Energy bounds for the spin-½ Heisenberg chain with bonds from the substitution A → AABB, B → A

An infinite chain has spins Sₙ of length ½ (ħ = 1). A bond of type A adds Sₙ·Sₙ₊₁ to H, and one of type B adds −0.5 Sₙ·Sₙ₊₁. The letters are those of the infinite word that A → AABB, B → A generates. Bound the ground-state energy per site, e.

Bounds are rounded outwards (lower ones down, upper ones up). Gaps come from the printed bounds.

The word begins AABBAABBAAAABBAABBAAAABB. The letter counts transform by [[2, 1], [2, 0]], with leading eigenvalue 1 + √3, so A and B have frequencies √3/3 and (3 − √3)/3. Counting longer words in the substituted ones gives theirs likewise. Share each term equally among the windows of three spins that hold it. H is the sum of the windows' operators, so e is at least the mean of their lowest levels.

bonds | frequency | operator | lowest level
AA | (−1 + √3)/2 | 0.5 S₁·S₂ + 0.5 S₂·S₃ | −0.5
AB | (3 − √3)/6 | 0.5 S₁·S₂ − 0.25 S₂·S₃ | −(1 + 2√7)/16 ≈ −0.3932
BA | (3 − √3)/6 | −0.25 S₁·S₂ + 0.5 S₂·S₃ | −(1 + 2√7)/16 ≈ −0.3932
BB | (3 − √3)/6 | −0.25 S₁·S₂ − 0.25 S₂·S₃ | −0.125

So e ≥ −0.3757.

On four spins equal shares give −0.3655. Shares may depend on the word, if they still add up along the chain. These optimized and rounded ones do better:

bonds | frequency | operator | lowest level
AAA | (−3 + 2√3)/3 | 0.3 S₁·S₂ + 0.4 S₂·S₃ + 0.3 S₃·S₄ | −(5 + 2√7)/20 ≈ −0.5146
AAB | (3 − √3)/6 | 0.3 S₁·S₂ + 0.7 S₂·S₃ − 0.5 S₃·S₄ | −0.6222
ABB | (3 − √3)/6 | 0 | 0
BAA | (3 − √3)/6 | −0.5 S₁·S₂ + 0.7 S₂·S₃ + 0.3 S₃·S₄ | −0.6222
BBA | (3 − √3)/6 | 0 | 0

So e ≥ −0.3426.

On five spins equal shares give −0.3530. These optimized and rounded ones do better:

bonds | frequency | operator | lowest level
AAAA | (−3 + 2√3)/6 | 0.25 S₁·S₂ + 0.25 S₂·S₃ + 0.25 S₃·S₄ + 0.25 S₄·S₅ | −0.48197
AAAB | (−3 + 2√3)/6 | 0.25 S₁·S₂ + 0.5 S₂·S₃ + 0.75 S₃·S₄ − 0.5 S₄·S₅ | −0.86297
AABB | (3 − √3)/6 | 0 | 0
ABBA | (3 − √3)/6 | 0 | 0
BAAA | (−3 + 2√3)/6 | −0.5 S₁·S₂ + 0.75 S₂·S₃ + 0.5 S₃·S₄ + 0.25 S₄·S₅ | −0.86297
BAAB | (2 − √3)/2 | −0.5 S₁·S₂ + S₂·S₃ + S₃·S₄ − 0.5 S₄·S₅ | −(1 + √14)/4 ≈ −1.18541
BBAA | (3 − √3)/6 | 0 | 0

So e ≥ −0.3296.

From above, cut the chain into blocks in symmetrized ground states, so that cut bonds average to zero. For example, open blocks have ground energies −0.750 for A, −0.125 for B, −1.616 for AAA, −1.094 for AAB and −0.908 for ABB. Optimized cuts give e ≤ −0.242 for blocks of up to 2 spins, −0.289 for 4, −0.302 for 6, −0.305 for 8, −0.3115 for 10, −0.3115 for 12 and −0.3137 for 14. With up to six, the main blocks are BAAB (38.6% of the spins), AAAA (38.6%) and AAB (22.6%). After 7 substitutions A and B become blocks of 1552 and 568 spins that tile the chain with the frequencies of A and B. On them, matrix-product states of bond dimension 16 have energies of at most −496.73 and −181.64, so the mean energy over the mean length gives e ≤ −0.32000.

In the optimized lower bounds below, each window may pass to the next any operator on their common spins, which can beat the shares printed above. A gap is the distance to −0.32000, as a fraction of |e| ≈ 0.32000.

spins | words | equal shares | gap | optimized | gap | time
3 | 4 | −0.3757 | 17% | −0.3757 | 17% | 0.1 s
4 | 5 | −0.3655 | 14% | −0.342 | 6.9% | 0.2 s
5 | 7 | −0.3530 | 10% | −0.3284 | 2.6% | 0.3 s
6 | 8 | −0.347 | 8.4% | −0.32073 | 0.23% | 0.6 s
7 | 9 | −0.342 | 6.9% | −0.32027 | 0.084% | 1 s
8 | 10 | −0.339 | 5.9% | −0.32020 | 0.063% | 3 s

Hence −0.32020 ≤ e ≤ −0.32000. The lower bound comes from the optimized windows of eight spins in this table, by a separate certificate that is not printed.